Ising model on the hcp lattice, with J₁, J₁′, J₃, J₄ and J₅

The infinite hcp lattice consists of the integer points (x, y, z) with x − y ≡ 0 mod 3 for even z and x − y ≡ 1 mod 3 for odd z, with metric R² = x² + xy + y² + 2z². Each site has a spin σ = ±1, and H = Σ J σᵢσⱼ, counting each pair once, with couplings labelled by symmetry class.

class | R² | example | pairs per site
1 | 3 | (0,0,0) to (1,1,0), Δz = 0 | 3
1′ | 3 | (0,0,0) to (1,0,1), Δz = ±1 | 3
3 | 8 | (0,0,0) to (0,0,2) | 1
4 | 9 | (0,0,0) to (2,1,1), Δz = ±1 | 6
5 | 11 | (0,0,0) to (1,1,2) | 6

Bound the ground-state energy per site, E₀, for (J₁, J₁′, J₃, J₄, J₅) = (4, 1, 1, 2, 1), (3, −3, 1, −1, 1), (3, 1, 2, 1, −1) and (6, 1, −1, −1, −2).

With spatial averages C = ⟨σᵢσⱼ⟩, the energy per site is E = 3J₁C₁ + 3J₁′C₁′ + J₃C₃ + 6J₄C₄ + 6J₅C₅. An inequality that holds in every state of a small cluster can be averaged over all the cluster's symmetry images. That makes it a linear constraint on these moments in any configuration, periodic or not. Below, a, b, c, … are the values on a cluster's sites, in order, and brackets give the classes of their pairs. Each step adds a constraint that the last optimum violates, and minimizes E again. The steps were picked from a wider search, with the final certificate known.

For (4, 1, 1, 2, 1), E = 12C₁ + 3C₁′ + C₃ + 12C₄ + 6C₅. Term by term, E ≥ −34 at the moments (C₁, C₁′, C₃, C₄, C₅) = (−1, −1, −1, −1, −1).
On the triangle a (0,0,0), b (−1,2,0), c (2,1,1) [ab in class 1; ac, bc in 4], ⟨(a+b+c)²⟩ = 3 + 2C₁ + 4C₄ ≥ 1, as the sum is odd, so L₁ = 1 + C₁ + 2C₄ ≥ 0. It was −2 at the last optimum; now linear programming gives E ≥ −22 at (−1, −1, −1, 0, −1).
On the equilateral triangle a (0,0,0), b (1,1,0), c (−1,2,0) [all pairs in class 1], (a+b+c)² ≥ 1 gives L₂ = 1 + 3C₁ ≥ 0. It was −2; now E ≥ −18 at (−1/3, −1, −1, −1/3, −1).
On (−1,2,0), (2,1,1), (0,0,2) [ab, bc in 4; ac in 5], (a+b+c)² ≥ 1 gives L₃ = 1 + 2C₄ + C₅ ≥ 0. It was −2/3; now E ≥ −14 at (−1/3, −1, −1, −1/3, −1/3).
On (0,0,0), (1,0,1), (1,1,2) [ab, bc in 1′; ac in 5], (a+b+c)² ≥ 1 gives L₄ = 1 + 2C₁′ + C₅ ≥ 0. It was −4/3; now E ≥ −12 at (−1/3, −1/3, −1, −1/3, −1/3).
On (0,0,0), (1,0,1), (0,0,2) [ab, bc in 1′; ac in 3], (a+b+c)² ≥ 1 gives L₅ = 1 + 2C₁′ + C₃ ≥ 0. It was −2/3; now E ≥ −34/3 at (−1/3, −1/3, −1/3, −1/3, −1/3).
On a (0,0,0), b (−1,2,0), c (2,1,1), d (0,0,2), e (1,1,2) [ab, de in 1; ce in 1′; ad in 3; ac, bc, cd in 4; ae, bd, be in 5], ⟨(a+b+c+d+e)²⟩ = 5 + 4C₁ + 2C₁′ + 2C₃ + 6C₄ + 6C₅ ≥ 1, so L₆ = 2 + 2C₁ + C₁′ + C₃ + 3C₄ + 3C₅ ≥ 0. It was −4/3; now E ≥ −10 at (−1/3, −1/3, 1, −1/3, −1/3).
The certificate is E + 10 = (33/10)L₁ + (17/10)L₂ + (3/5)L₄ + (9/5)L₆ + (4/5)(1 − C₃), in which no term is negative. From above, a search of periodic cells suggests σ = −1 only where x + y ≡ 0 mod 2 (4-site cell, B19 order). Per cell 8 of 12, 8 of 12, 0 of 4, 16 of 24 and 16 of 24 pairs are antiparallel, which matches the optimum, so E₀ = −10.
Relative to the ordering energy (a uniformly random configuration’s energy minus this one’s), 10, the gap went 240%, 120%, 80%, 40%, 20%, 13%, 0, and dropping one constraint reopens it to 20% (L₁), 34% (L₂), 6.7% (L₄) or 13% (L₆). For general couplings the multipliers are (9J₁′ + 30J₄ − 36J₅)/10 on L₁, (10J₁ + J₁′ − 10J₄ − 4J₅)/10 on L₂, (9J₁′ − 6J₅)/5 on L₄, (12J₅ − 3J₁′)/5 on L₆ and (12J₅ − 3J₁′ − 5J₃)/5 on (1 − C₃). Varying J₁′ alone, the proof holds for 2/3 ≤ J₁′ ≤ 7/3.

For (3, −3, 1, −1, 1), E = 9C₁ − 9C₁′ + C₃ − 6C₄ + 6C₅. With L₁ to L₆, E ≥ −25 at (−1/3, 1, −1, 1, −1).
On the sites of L₄, (a−b+c)² ≥ 1 gives L₇ = 1 − 2C₁′ + C₅ ≥ 0. It was −2; now E ≥ −16 at (−1/3, 0, −1, 1, −1).
On the sites of L₁, (a+b−c)² ≥ 1 gives L₈ = 1 + C₁ − 2C₄ ≥ 0. It was −4/3; now E ≥ −79/7 at (−1/3, 5/21, −1, 1/3, −11/21).
On (0,0,0), (−1,2,0), (1,1,2) [ab in 1; ac, bc in 5], (a+b+c)² ≥ 1 gives L₉ = 1 + C₁ + 2C₅ ≥ 0. It was −8/21; now E ≥ −11 at (−1/3, 1/3, −1, 1/3, −1/3).
On the sites of L₅, (a−b+c)² ≥ 1 gives L₁₀ = 1 − 2C₁′ + C₃ ≥ 0. It was −2/3; now E ≥ −31/3 at (−1/3, 1/3, −1/3, 1/3, −1/3).
On a (2,−1,0), b (0,0,0), c (1,1,0), d (1,0,1), e (0,0,2) [ab, ac, bc in 1; ad, bd, cd, de in 1′; be in 3; ae, ce in 5], ⟨(a+b+c−d+e)²⟩ = 5 + 6C₁ − 8C₁′ + 2C₃ + 4C₅ ≥ 1, so L₁₁ = 2 + 3C₁ − 4C₁′ + C₃ + 2C₅ ≥ 0. It was −4/3; now E ≥ −9 at (−1/3, 1/3, 1, 1/3, −1/3).
The certificate is E + 9 = L₇ + 3L₈ + (3/4)L₉ + (7/4)L₁₁ + (3/4)(1 − C₃). Take σ = −1 only where x + y + z ≡ 0 mod 2 (4-site cell). Per cell 8 of 12, 4 of 12, 0 of 4, 8 of 24 and 16 of 24 pairs are antiparallel, which matches the optimum, so E₀ = −9.
Relative to the ordering energy, 9, the gap went 178%, 78%, 25%, 22%, 15%, 0, and dropping one constraint reopens it to 22% (L₇), 44% (L₈), 11% (L₉) or 15% (L₁₁). The simpler choice of σ = +1 everywhere has moments (1, 1, 1, 1, 1), so the certificate's nonzero terms are L₉ = 4 and L₁₁ = 4, and it lies (3/4)·4 + (7/4)·4 = 10 above the lower bound.

For (3, 1, 2, 1, −1), E = 9C₁ + 3C₁′ + 2C₃ + 6C₄ − 6C₅. With L₁ to L₁₁, E ≥ −13 at (−1/3, 0, −1, −1/3, 1).
On the sites of L₉, (a+b−c)² ≥ 1 gives L₁₂ = 1 + C₁ − 2C₅ ≥ 0. It was −4/3; now E ≥ −9 at (−1/3, 0, −1, −1/3, 1/3).
On (0,0,0), (2,1,1), (0,0,2) [ac in 3; ab, bc in 4], (a+b+c)² ≥ 1 gives L₁₃ = 1 + C₃ + 2C₄ ≥ 0. It was −2/3; now E ≥ −26/3 at (−1/3, −1/3, −1/3, −1/3, 1/3).
On a (1,0,−1), b (1,1,0), c (2,2,0), d (0,3,0), e (1,0,1) [bc, bd, cd in 1; ab, be in 1′; ae in 3; ac, ad, ce, de in 4], ⟨(a+b+c+d+e)²⟩ = 5 + 6C₁ + 4C₁′ + 2C₃ + 8C₄ ≥ 1, so L₁₄ = 2 + 3C₁ + 2C₁′ + C₃ + 4C₄ ≥ 0. It was −4/3; now E ≥ −7 at (−1/3, 0, −1, 0, 1/3).
The certificate is E + 7 = (1/2)L₂ + 3L₁₂ + (3/2)L₁₄ + (1/2)(1 + C₃). Take σ = −1 only where 2x + 2y + z ≡ 0, 1 mod 4 (4-site cell). Per cell 8 of 12, 6 of 12, 4 of 4, 12 of 24 and 8 of 24 pairs are antiparallel, which matches the optimum, so E₀ = −7.
Relative to the ordering energy, 7, the gap went 86%, 29%, 24%, 0, and dropping one constraint reopens it to 4.8% (L₂), 57% (L₁₂) or 24% (L₁₄). For general couplings the multipliers are (2J₁ − 3J₄ + 2J₅)/2 on L₂, (3J₁′ − 3J₄)/2 on L₅, −3J₅ on L₁₂, 3J₄/2 on L₁₄ and (2J₃ − 3J₁′)/2 on (1 + C₃). Varying J₄ alone, the proof holds for 0 ≤ J₄ ≤ 1.

For (6, 1, −1, −1, −2), E = 18C₁ + 3C₁′ − C₃ − 6C₄ − 12C₅. With L₁ to L₁₄, E ≥ −15 at (−1/3, −2/3, 1, 1/3, 1/3).
On (0,0,0), (1,1,0), (1,0,1) [ab in 1; ac, bc in 1′], (a+b+c)² ≥ 1 gives L₁₅ = 1 + C₁ + 2C₁′ ≥ 0. It was −2/3; now E ≥ −14 at (−1/3, −1/3, 1, 1/3, 1/3).
On (0,0,0), (1,1,0), (0,0,2) [ab in 1; ac in 3; bc in 5], (a+b−c)² ≥ 1 gives L₁₆ = 1 + C₁ − C₃ − C₅ ≥ 0. It was −2/3; now E ≥ −40/3 at (−1/3, −1/3, 1/3, 1/3, 1/3).
On a (0,0,0), b (1,1,0), c (−1,2,0), d (0,0,2), e (1,1,2) [ab, ac, bc, de in 1; ad, be in 3; ae, bd, cd, ce in 5], ⟨(a+b+c−d−e)²⟩ = 5 + 8C₁ − 4C₃ − 8C₅ ≥ 1, so L₁₇ = 1 + 2C₁ − C₃ − 2C₅ ≥ 0. It was −2/3; now E ≥ −38/3 at (−1/3, −1/3, −1/3, 1/3, 1/3).
On a (1,1,−2), b (1,0,−1), c (2,1,−1), d (0,2,−1), e (0,0,0), f (−1,2,0), g (2,2,0), k (0,3,0), l (1,0,1), m (2,1,1), o (0,2,1), p (1,1,2), add these lines, whose means follow the arrows:
  4(ef + gk) + 2(bc + lm) + bd + cd + lo + mo → 16C₁
  2(ab + ac + lp + mp) → 8C₁′
  −2(bg + bk + ce + cf + em + fm + gl + kl) → −16C₄
  −(bo + co + dl + dm) − 2(ae + af + ag + ak + bm + cl + ep + fp + gp + kp) → −24C₅
Over 2¹² states the least sum is −16, so L₁₈ = 2 + 2C₁ + C₁′ − 2C₄ − 3C₅ ≥ 0. It was −2/3; now E ≥ −32/3 at (−1/3, −1/3, −1/3, 0, 1/3).
The certificate is E + 32/3 = (19/6)L₂ + (1/2)L₁₂ + L₁₇ + 3L₁₈. Take σ = −1 only at (0,0,0), (3,0,0), (4,1,0), (1,0,1), (0,2,1), (3,2,1), (4,1,2), (−1,2,2), (2,2,2), (1,0,3), (−1,1,3), (2,1,3), with periods (0,3,0), (6,−3,0), (0,0,4) (24-site cell). Per cell 48 of 72, 40 of 72, 16 of 24, 64 of 144 and 48 of 144 pairs are antiparallel, and the moments are (−1/3, −1/9, −1/3, 1/9, 1/3), so E₀ = −32/3.
Relative to the ordering energy, 32/3, the gap went 41%, 31%, 25%, 19%, 0, and dropping one constraint reopens it to 29% (L₂), 2.1% (L₁₂), 6.3% (L₁₇) or 19% (L₁₈). The simpler choice of σ = −1 only where x + z ≡ 0 mod 3 (6-site cell) has moments (−1/3, 1/9, −1/3, 1/9, 1/3), so the certificate's nonzero term is L₁₈ = 2/9, and it lies 3·(2/9) = 2/3 above the lower bound.

The searches whose results were kept took 1 s.